Slicing a valley into transverse oscillators

(a) A particle in two dimensions has H = −∇² + V with V = x⁴/2 + x² + (4x² + 1/2)²(y − x²/4)² (ħ²/2m = 1). E₀ is its lowest energy. Bound E₀ from below by solving for y at fixed x, and from above by a trial state.
(b) As in (a), with V = x⁴/2 + x² + (4x² + 4)²(y − x²/4)².

Bounds are rounded outwards (lower ones down, upper ones up). Gaps and percentages come from the rounded numbers as printed.

(a) At fixed x the y oscillator has energy at least 4x² + 1/2. So E₀ is at least the lowest level of a particle on the line, for which now V = x⁴/2 + 5x² + 1/2. Its ground state is even, so work on x > 0. For real W(x), integrating ‖ψ′ + Wψ‖² by parts gives H = A†A + U, with A = d/dx + W and U = V + W′ − W² (W(0) = 0 leaves no boundary term). As A†A ≥ 0, E₀ ≥ inf U, and a number lies under U if the difference can be written with no negative term.

With W = ax, U = x⁴/2 + (5 − a²)x² + a + 1/2, and inf U is largest near a = 2.28. For W = 7x/3,
  W′ = 7/3 and W² = 49x²/9
  U = x⁴/2 − 4x²/9 + 17/6
  U − 41/15 = x⁴/2 − 4x²/9 + 1/10 = (1/2)(x² − 4/9)² + 1/810 ≥ 0
so E₀ ≥ 41/15 > 2.73.

Upper bound, in the plane. Under ψ², let x and y − κx²/4 be independent Gaussians with variances α and β, and means 0. The Gaussian has ⟨H⟩ = 1/(4α) + 1/(4β) + ακ²/(16β) + 3α²/2 + α + β(48α² + 4α + 1/4) + (1 − κ)²(105α⁴ + 15α³/4 + 3α²/64), and α = 1/6, β = 1/3 and κ = 2/3 give E₀ ≤ 3/2 + 3/4 + 1/72 + 5/24 + 3/4 + 689/62208 < 3.24.

So 2.73 ≤ E₀ ≤ 3.24, a gap of 17% of the zero-point energy. Numerically (uncertified) E₀ ≈ 3.027. On the same scale the lower bound misses it by 9.8%, and the upper by 7.0%. The problem on the line has its level near 2.806, so slicing causes 74% of the best lower bound's miss.

(b) At fixed x the y oscillator has energy at least 4x² + 4. So E₀ is at least the lowest level of a particle on the line, for which now V = x⁴/2 + 5x² + 4.

With W = ax, U = x⁴/2 + (5 − a²)x² + a + 4, and inf U is largest near a = 2.28. For W = 7x/3,
  W′ = 7/3 and W² = 49x²/9
  U = x⁴/2 − 4x²/9 + 19/3
  U − 505/81 = x⁴/2 − 4x²/9 + 8/81 = (1/2)(x² − 4/9)² ≥ 0
so E₀ ≥ 505/81 > 6.234.

With W = bx² + ax, U = (1/2 − b²)x⁴ − 2abx³ + (5 − a²)x² + 2bx + a + 4, and inf U is largest near a = 2.28 and b = 0.0704. For W = x²/20 + 23x/10,
  W′ = x/10 + 23/10 and W² = x⁴/400 + 23x³/100 + 529x²/100
  U = 199x⁴/400 − 23x³/100 − 29x²/100 + x/10 + 63/10
  U − 94/15 = (x − 2/3)²(199x²/400 + 13x/30 + 23/360) + (1/360)(x − 4/3)² ≥ 0
so E₀ ≥ 94/15 > 6.266.

Upper bound, in the plane. The Gaussian has ⟨H⟩ = 1/(4α) + 1/(4β) + ακ²/(16β) + 3α²/2 + α + β(48α² + 32α + 16) + (1 − κ)²(105α⁴ + 30α³ + 3α²), and α = 1/5, β = 1/10 and κ = 4/5 give E₀ ≤ 5/4 + 5/2 + 2/25 + 13/50 + 304/125 + 66/3125 = 81789/12500 < 6.544.

So 6.266 ≤ E₀ ≤ 6.544, a gap of 4.3% of the zero-point energy. Numerically (uncertified) E₀ ≈ 6.4363. On the same scale the lower bounds 6.234 and 6.266 miss it by 3.1% and 2.6%, and the upper by 1.7%. The problem on the line has its level near 6.3060, so slicing causes 77% of the best lower bound's miss.